A moment hierarchy for spins 5/2 on a 13-site fragment of the kagome lattice

All 13 sites have spin s = 5/2. H = Σ J Sᵢ·Sⱼ over 16 bonds:
J = 1 on 1–2, 1–3, 2–4, 3–5, 4–6, 5–6, 5–7, 6–7, 7–8, 7–9, 8–9, 8–10, 9–11, 10–12, 11–13, 12–13
It has 1.3×10¹⁰ states and 8 site symmetries. Enclose its ground-state energy E₀.

Bounds are rounded outwards (lower ones down, upper ones up). Gaps and percentages come from the printed bounds.

Luttinger–Tisza. As a matrix, J + diag(μ) ⪰ 0 for μ = 1.98 on {1,2,3,4,10,11,12,13}, 2.07 on {5,6,8,9} and 1.64 on {7}. Then H + ½Σ μSᵢ² is a sum of squares, and E₀ ≥ −½Σ μ s(s+1) = −½(8×1.98×8.75 + 4×2.07×8.75 + 1.64×8.75) ≥ −112.700. With s² instead, unentangled states have ⟨H⟩ ≥ −80.500.

Or split H into solvable pieces and their symmetry images, and add up the minima. S(A) sums the spins on the sites A:
  S₃·S(1,5) ≥ −(5/2)×(5 + 1) = −15; likewise S₄·S(2,6), S₁₀·S(8,12) and S₁₁·S(9,13)
  0.5 S(5,6,7)² ≥ 0.5×(1/2)×(3/2) = 0.375; likewise S(7,8,9)²
  S₁·S₂ ≥ −(5/2)×(5/2 + 1) = −8.75; likewise S₁₂·S₁₃
Subtract the squares' s(s+1) terms, 3×8.75 = 26.25. So E₀ ≥ −4×15 + 2×0.375 − 2×8.75 − 26.25 = −103. Luttinger–Tisza's optimum would make S₃·S(1,5) ≈ −17.3, below its minimum.

Matrix-product states of spin 1/2 keeping 10, 30 and 100 multiplets (2 s) certify E₀ ≤ −93.780, −93.928 and −93.928. From below, minimize ⟨H⟩ over moments that obey ⟨O†O⟩ ≥ 0 for O in a growing span of operators, and two commutator conditions that any ground state meets. Quadratics are Sᵢ·Sⱼ, Sᵢ×Sⱼ and the symmetric traceless tensors SᵢᵃSⱼᵇ (also with i = j). Gaps are relative to the best trial energy, −93.928:
  the identity and the 13 spins, which is Luttinger–Tisza with the best μ (18 moments, <0.1 s): E₀ ≥ −112.221, gap 19%
  + quadratics on the 16 bonds (140 moments, <0.1 s): E₀ ≥ −95.911, gap 2.1%
  + quadratics on 36 pairs within distance 2 (312 moments, 0.2 s): E₀ ≥ −95.287, gap 1.4%
  + quadratics on all 78 pairs (507 moments, 0.6 s): E₀ ≥ −94.919, gap 1.1%
  + ⟨[H, Sᵢ·Sⱼ×Sₖ]⟩ = 0 (507 moments, 0.5 s): E₀ ≥ −94.845, gap 0.98%
  + ⟨[O†, [H, O]]⟩ ≥ 0 (507 moments, 2 s): E₀ ≥ −94.680, gap 0.80%
  + Sᵢ(Sⱼ·Sₖ) and Sᵢ·Sⱼ×Sₖ on connected sites (1195 moments, 3 s): E₀ ≥ −94.274, gap 0.37%
So −7.2519 ≤ E₀/13 ≤ −7.2252. Entanglement gains at least −80.5 + 93.928 = 13.428, and the enclosure's width, 0.346, is 2.6% of that.

The quadratics gain 17.302 in reaching −94.919. That bound falls to −96.153 (7% of the gain lost) without Sᵢ·Sⱼ, falls to −108.113 (76% of the gain lost) without Sᵢ×Sⱼ and falls to −94.970 (under 1% of the gain lost) without the tensors.

Uncertified mean ⟨Sᵢ·Sⱼ⟩ in the last relaxation (trial state in brackets), for 44 of the 78 pairs:
  distance 1: −7.22 (−7.27) on 2 pairs like 1–2, −7.24 (−7.18) on 4 pairs like 1–3, −7.19 (−7.24) on 4 pairs like 3–5, −4.59 (−4.85) on 2 pairs like 5–6, −3.23 (−3.01) on 4 pairs like 5–7
  distance 2: 5.54 (5.54) on 4 pairs like 1–4, 5.51 (5.53) on 4 pairs like 1–5
  distance 3: −5.01 (−5.14) on 4 pairs like 1–6
  distance 4: 0.20 (0.14) on 8 pairs like 1–8
  distance 5: −0.12 (−0.10) on 8 pairs like 1–10
The pieces' gap of 9.7% arises as the trial state's unrounded correlations give S₃·S(1,5) ≈ −14.41 against −15, 0.5 S(5,6,7)² ≈ 2.3 against 0.375 and S₁·S₂ ≈ −7.3 against −8.75.

With ⟨H⟩ at most the trial energy, quadratics and commutators certify that in any ground state ⟨Sᵢ·Sⱼ⟩, averaged over the 4 pairs like 5–7, is in [−3.91, −2.48], out of [−8.75, 6.25]. Likewise S(S+1) ≤ 5.2, so the total spin is at most 3/2.